Periodic minorants for the fluxonium potential 0.5φ² + 16 cos φ

A Josephson junction shunted by an inductor, at half a flux quantum, has H = 4n² + V in units of its charging energy, with V = 0.5φ² + 16 cos φ. Here n = −i d/dφ, and φ runs over the whole line. Bound the two lowest levels, E₀ and E₁.

Bounds, including those on π² and E₁ − E₀, are rounded outwards (lower ones down, upper ones up). Gaps come from the printed numbers, and keep two significant digits.

Replacing the cosine by −16 leaves an oscillator of frequency √8, so E₀ ≥ −14.59 and E₁ ≥ −11.76. To do better, take a whole number M, put z = cos(φ/M), and keep the first J of the positive terms in φ² = M²[2(1 − z) + (1/3)(1 − z)² + (4/45)(1 − z)³ + …], for |φ| ≤ πM. Neumann cuts at ±πM only lower the levels, so in each parity the lesser of the inner level and the least V outside is a lower bound. With M = 3, V > 28.1 outside, as π² > 9.8, and J = 1 gives V ≥ 64z³ − 57z + 9 inside. The inner problem's lowest even and odd states ψ have the sign of a factor G, so μₜ = ∫zᵗGψ dφ are moments of a positive measure (Handy and Bessis). Write (H − E)Gh(z) = GR, with primes for d/dz. Then ∫GRψ dφ = 0 is their recursion.
For E₀, with G = 1 and μ₀ = 1:
  R = ((4/9)z² − 4/9)h″ + (4/9)zh′ + (64z³ − 57z + 9 − E)h
  64μₜ₊₃ − 57μₜ₊₁ + [(1/9)(4t² + 81) − E]μₜ − (4/9)t(t − 1)μₜ₋₂ = 0
  μ₃ = (−9 + E + 57μ₁)/64
  μ₄ = (−85μ₁ + 9Eμ₁ + 513μ₂)/576
  μ₅ = (−4105 + 513E + 29241μ₁ − 6208μ₂ + 576Eμ₂)/36864
At E = −6.4,
  h = −z⁹ + z⁸ + 1.3z⁷ − 0.7z⁶ − z⁵ + 0.08z⁴ + 0.1z³ + 0.163z² + 0.049z + 0.0102
  h′ = −9z⁸ + 8z⁷ + 9.1z⁶ − 4.2z⁵ − 5z⁴ + 0.32z³ + 0.3z² + 0.326z + 0.049
  h″ = −72z⁷ + 56z⁶ + 54.6z⁵ − 21z⁴ − 20z³ + 0.96z² + 0.6z + 0.326
  R = −64z¹² + 64z¹¹ + 140.2z¹⁰ − 153.2z⁹ − (8483/90)z⁸ + (28204/225)z⁷ + (7439/450)z⁶ − (50519/1125)z⁵ + (19283/2250)z⁴ + (98581/45000)z³ − (9443/22500)z² − (1613/22500)z + 2743/225000
R is positive for −1 < z < 1, with minimum 1.7×10⁻⁴ at z ≈ 0.183. As h > 0 too, the local energy E + R/h exceeds E, and E₀ > −6.4 (Barta).
For E₁, with G = sin(φ/6) and μ₀ = 1:
  R = ((4/9)z² − 4/9)h″ + ((8/9)z + 4/9)h′ + (64z³ − 57z + 82/9 − E)h
  64μₜ₊₃ − 57μₜ₊₁ + [(2/9)(2t² + 2t + 41) − E]μₜ + (4/9)tμₜ₋₁ − (4/9)t(t − 1)μₜ₋₂ = 0
  μ₃ = (−82 + 9E + 513μ₁)/576
  μ₄ = (−4 − 90μ₁ + 9Eμ₁ + 513μ₂)/576
  μ₅ = (−4162 + 513E + 28729μ₁ − 6784μ₂ + 576Eμ₂)/36864
At E = −6.34,
  h = −z⁹ + 2z⁸ − 0.4z⁷ − 0.7z⁶ − 0.17z⁵ + 0.09z⁴ + 0.06z³ + 0.0992z² + 0.02346z + 0.0051
  h′ = −9z⁸ + 16z⁷ − 2.8z⁶ − 4.2z⁵ − 0.85z⁴ + 0.36z³ + 0.18z² + 0.1984z + 0.02346
  h″ = −72z⁷ + 112z⁶ − 16.8z⁵ − 21z⁴ − 3.4z³ + 1.08z² + 0.36z + 0.1984
  R = −64z¹² + 128z¹¹ + 31.4z¹⁰ − (96413/450)z⁹ + (4627/45)z⁸ + (154429/2250)z⁷ − (46031/750)z⁶ + (17329/9000)z⁵ + (2076209/225000)z⁴ − (54221/22500)z³ + (135143/2250000)z² + (468319/22500000)z + 4723/4500000
R is positive for −1 < z < 1, with minimum 4.5×10⁻⁵ at z ≈ 0.524. Also h > 0, so E₁ > −6.34.

The table has the best bounds found for other M and J too, each with an exactly checked h. Diagonalization guides the choice of M, E and the highest moment, and the times leave out the lower orders run first. The gap is from E₀'s lower bound to its best upper bound, which is given below, relative to E₁ − E₀ ≈ 0.00289.

M | J | highest moment in either parity | E₀ ≥ | E₁ ≥ | gap | seconds
3 | 1 | 20 | −6.25 | −6.25 | 140 | 0.3
3 | 2 | 20 | −5.898 | −5.895 | 23 | 0.4
4 | 1 | 24 | −6.07 | −6.07 | 82 | 0.5
4 | 3 | 32 | −5.8344 | −5.8315 | 0.94 | 1
5 | 4 | 40 | −5.831747 | −5.828854 | 0.025 | 2
6 | 6 | 40 | −5.8316766 | −5.8287843 | 7.3×10⁻⁴ | 3

For M = 4 and J = 3 the potential is (5760z⁴ − 32z³ − 5544z² − 1056z + 1592)/45. Moments up to z⁴, z⁸, z¹², z¹⁶, z²⁰, z²⁴ and z³² give E₀ ≥ −11.4, −8.7, −6.48, −5.908, −5.8413, −5.8348 and −5.8344.

From above, a Gaussian of variance v, and φ times it, have the energies
  1/v + 0.5v + 16 exp(−0.5v)
  3/v + 1.5v + 16(1 − v) exp(−0.5v)

oscillator states of each parity | v | E₀ ≤ | E₁ ≤
1 | 3 | 5.41 | −1.64
4 | 0.7 | −5.814 | −5.797
12 | 0.7 | −5.8316743 | −5.8287820
45 | 0.6 | −5.8316745 | −5.8287820

So the best bounds put the transition energy E₁ − E₀ in [0.0028902, 0.0028946].